Density-matrix bounds for BrCS as the C–S bond stretches, (7e, 7o)

The model geometry is Cs, with these bond lengths in Å: C–S 1.57; C–Br 1.85. Angle: Br–C–S 136°. From there C–S is set to r = 1.3, 1.57, 1.9, 2.3, 2.7, 3.1 and 3.9 Å, the pieces moving rigidly. At each point H is the Coulomb Hamiltonian of 7 electrons in the 7 natural orbitals of a ²A″ CASSCF/def2-SVP solution, with 25 inner orbitals (18 a′, 7 a″) kept full. This finite model is defined by its integrals in double precision, and its lower bounds say nothing about the continuum.

Orbitals at 1.57 Å (Cs labels; main atomic weights):
1 (a′): σ(C–S); S 3p 51%, C 2s 29%
2 (a′): σ(C–Br); Br 4p 50%, C 2p 33%
3 (a′): in-plane π(C–S); S 3p 51%, C 2p 34%
4 (a″): π*(C–S, C–Br); C 2p 79%, S 3p 15%
5 (a′): in-plane π*(C–S); S 3p 42%, C 2p 41%
6 (a′): σ*(C–Br); Br 4p 39%, C 2p 28%, C 2s 21%
7 (a′): σ*(C–S); S 3p 38%, C 2p 32%

E(r) is H's lowest doublet eigenvalue, in millihartree (mEh) from −3007.193 hartree. The correlation energy will mean its depth below Φ, the high-spin determinant of these orbitals with most weight in that state (or the lowest, where none has any). How do the lower bounds hold up along this path, and what do they prove about its shape?

Energy bounds are rounded outwards (lower ones down, upper ones up). The gaps and percentages that follow come from the printed numbers.

⟨H⟩ is linear in the one- and two-electron density matrices (the moments), so its minimum under conditions that every state obeys is a lower bound, here certified in interval arithmetic. The minimizing moments are called the optimum. With annihilators a, occupations n = a†a and their total N, ⟨B†B⟩ ≥ 0 for any linear combination B of monomials aa (D), a†a† (Q) or a†a (G). For aaa (T1) or a†aa (T2), the three-electron terms cancel in ⟨B†B + BB†⟩ ≥ 0. With S_z = S = 1/2, the sum rules are ⟨X(N↑ − 4)⟩ = ⟨X(N↓ − 3)⟩ = ⟨XS₊⟩ = 0 for X = 1 or a†a.

Full CI gives the trial state Ψ (²A″), which is numerically exact, so the gaps below are the lower bounds' own slack.
r | natural occupations | weight of Φ | correlation energy | E ≤
1.3 Å | 1.99 1.97 1.94 1.00 0.06 0.03 0.01 | 0.95 | 68.8 | 37.018
1.57 Å | 1.98 1.96 1.86 1.00 0.14 0.03 0.02 | 0.89 | 92.5 | −92.809
1.9 Å | 1.97 1.95 1.67 1.00 0.33 0.05 0.03 | 0.76 | 131 | −69.627
2.3 Å | 1.97 1.87 1.38 1.00 0.62 0.13 0.03 | 0.53 | 183 | −11.344
2.7 Å | 1.97 1.89 1.01 1.00 0.99 0.10 0.03 | 0.01 | 110 | 20.254
3.1 Å | 1.97 1.93 1.00 1.00 1.00 0.06 0.03 | < 0.01 | 119 | 14.597
3.9 Å | 1.97 1.94 1.00 1.00 1.00 0.06 0.03 | < 0.01 | 120 | 11.566
At 2.3 Å, 2.7 Å, 3.1 Å and 3.9 Å, Φ is a poor reference. It may lie well above the Hartree–Fock determinant, which would make the relative gaps there look smaller.

Lower bounds, with each gap as a share of the correlation energy:
r | DQ | DQG | DQG+T1 | DQG+T1+T2
1.3 Å | −183 (320%) | 30.33 (9.7%) | 35.275 (2.5%) | 36.857 (0.23%)
1.57 Å | −376 (306%) | −104.68 (13%) | −96.15 (3.6%) | −93.130 (0.35%)
1.9 Å | −488 (319%) | −87.24 (13%) | −75.51 (4.5%) | −70.359 (0.56%)
2.3 Å | −674 (362%) | −36.1 (14%) | −21.05 (5.3%) | −12.900 (0.85%)
2.7 Å | −769 (718%) | −2.0 (20%) | 12.29 (7.2%) | 18.578 (1.5%)
3.1 Å | −808 (691%) | 2.16 (10%) | 11.38 (2.7%) | 14.304 (0.25%)
3.9 Å | −881 (744%) | 1.32 (8.5%) | 9.24 (1.9%) | 11.451 (0.096%)
mean seconds | 0.6 | 1.0 | 1.8 | 12

Next is the DQG optimum, uncertified. An eigenvalue is the least value of a condition's mean square over B with coefficients of norm 1 (– if above −10⁻⁵). At 1.9 Å, 2.3 Å and 2.7 Å another doublet is so close that the optimum may resemble a mixture of states.
r | DQG gap | largest difference from Ψ's occupations | T1 eigenvalue | T2 eigenvalue | gap closed by T1
1.3 Å | 6.688 | 0.035 | −0.0054 | −0.0074 | 74%
1.57 Å | 11.871 | 0.077 | −0.0093 | −0.014 | 72%
1.9 Å | 17.613 | 0.044 | −0.015 | −0.022 | 67%
2.3 Å | 24.756 | 0.18 | −0.033 | −0.045 | 61%
2.7 Å | 22.254 | 0.17 | −0.041 | −0.050 | 64%
3.1 Å | 12.437 | 0.048 | −0.031 | −0.037 | 74%
3.9 Å | 10.246 | 0.037 | −0.030 | −0.036 | 77%

At 1.57 Å, Ψ has the leading weights |2221000⟩ 0.892, |2201200⟩ 0.049, |2211100⟩ 0.020 (digits are occupations of that point's natural orbitals, in order). The DQG optimum violates T2, for example on orbitals 4 [π*(C–S, C–Br)], 5 [in-plane π*(C–S)] and 6 [σ*(C–Br)]. For B = a†₄↓a₆↑a₅↑ (braces are anticommutators), {B†, B} = (1−n₄↓)n₅↑n₆↑ + n₄↓(1−n₅↑)(1−n₆↑) = n₄↓ − n₄↓n₅↑ − n₄↓n₆↑ + n₅↑n₆↑ has the mean 0.002 in Ψ, but −0.003 in that optimum. Alone, this inequality gives E ≥ −104.66, closing 0.2% of the gap.

That optimum also violates T1, for example on orbitals 2 [σ(C–Br)] and 4 [π*(C–S, C–Br)]. For B = a₄↓a₄↑a₂↑, {B†, B} = n₂↑n₄↑n₄↓ + (1−n₂↑)(1−n₄↑)(1−n₄↓) = 1 − n₂↑ − n₄↑ − n₄↓ + n₂↑n₄↑ + n₂↑n₄↓ + n₄↑n₄↓ has the rounded mean 0.0000 in Ψ, but −0.0016 in that optimum. Alone, this inequality gains next to nothing.

At 2.3 Å, where the DQG gap is largest in mEh, Ψ has the leading weights |2221000⟩ 0.532, |2211100⟩ 0.195, |2201200⟩ 0.173. The DQG optimum violates T1, for example on orbitals 3 [in-plane π(C–S)] and 5 [in-plane π*(C–S)]. For B = a₅↓a₅↑a₃↓, {B†, B} = n₃↓n₅↑n₅↓ + (1−n₃↓)(1−n₅↑)(1−n₅↓) = 1 − n₃↓ − n₅↑ − n₅↓ + n₃↓n₅↑ + n₃↓n₅↓ + n₅↑n₅↓ has the mean 0.006 in Ψ, but −0.007 in that optimum. Alone, this inequality gains next to nothing.

That optimum also violates T2, for example on orbitals 1 [σ(C–Br)], 4 [C 2pπ] and 7 [σ*(C–Br)]. Take B₁ = a†₇↑a₄↓a₁↑ and B₂ = a†₇↑a₇↓a₄↑.
rounded mean of | Ψ | DQG
{B₁†, B₁} = n₁↑n₄↓(1−n₇↑) + (1−n₁↑)(1−n₄↓)n₇↑ = n₇↑ + n₁↑n₄↓ − n₁↑n₇↑ − n₄↓n₇↑ | 0.161 | 0.140
{B₂†, B₂} = n₄↑(1−n₇↑)n₇↓ + (1−n₄↑)n₇↑(1−n₇↓) | 0.006 | −0.001
{B₁†, B₂} = [(1−n₇↑) + n₇↑]a†₁↑a†₄↓a₇↓a₄↑ = a†₁↑a†₄↓a₇↓a₄↑ | 0.012 | 0.022
The last column's −0.001 for B₂ is already impossible, and the cross term makes it worse. For B = B₁ − 4B₂, ⟨B†B + BB†⟩ = 0.140 − 16×0.001 − 8×0.022 = −0.052, against 0.161 in Ψ. Alone, this 2×2 block gains next to nothing.

At 3.9 Å, Ψ has the leading weights |2211100⟩ 0.954, |2011120⟩ 0.026, |0211102⟩ 0.0082. The DQG optimum violates T1, for example on orbitals 2 [on C], 4 [C 2pπ] and 6 [C 2p]. Take B₁ = a₆↑a₄↓a₂↑ and B₂ = a₆↑a₄↑a₂↓.
rounded mean of | Ψ | DQG
{B₁†, B₁} = n₂↑n₄↓n₆↑ + (1−n₂↑)(1−n₄↓)(1−n₆↑) = 1 − n₂↑ − n₄↓ − n₆↑ + n₂↑n₄↓ + n₂↑n₆↑ + n₄↓n₆↑ | 0.003 | 0.003
{B₂†, B₂} = n₂↓n₄↑n₆↑ + (1−n₂↓)(1−n₄↑)(1−n₆↑) | 0.004 | −0.005
{B₁†, B₂} = [n₆↑ + (1−n₆↑)]a†₂↑a†₄↓a₄↑a₂↓ = a†₂↑a†₄↓a₄↑a₂↓ | 0.000 | 0.017
The last column's −0.005 for B₂ is already impossible, and the cross term makes it worse. For B = B₁ − B₂, ⟨B†B + BB†⟩ = 0.003 − 0.005 − 2×0.017 = −0.036, against 0.007 in Ψ. Alone, this 2×2 block, the better of two tried, gives E ≥ 2.28, closing 9.4% of the gap.

One point's lower bound and another's upper bound enclose E(3.9 Å) − E(1.57 Å), which the trial energies put at 104.375.
conditions | at least | at most | width over that
DQG | 1.32 − (−92.809) = 94.129 | 11.566 − (−104.68) = 116.246 | 21%
DQG+T1 | 9.24 − (−92.809) = 102.049 | 11.566 − (−96.15) = 107.716 | 5.4%
DQG+T1+T2 | 11.451 − (−92.809) = 104.26 | 11.566 − (−93.130) = 104.696 | 0.42%
DQG proves that 1.57 Å is the lowest of these points in this orbital space, whereas DQ cannot rule out 1.3 Å, 1.9 Å, 2.3 Å, 2.7 Å, 3.1 Å or 3.9 Å.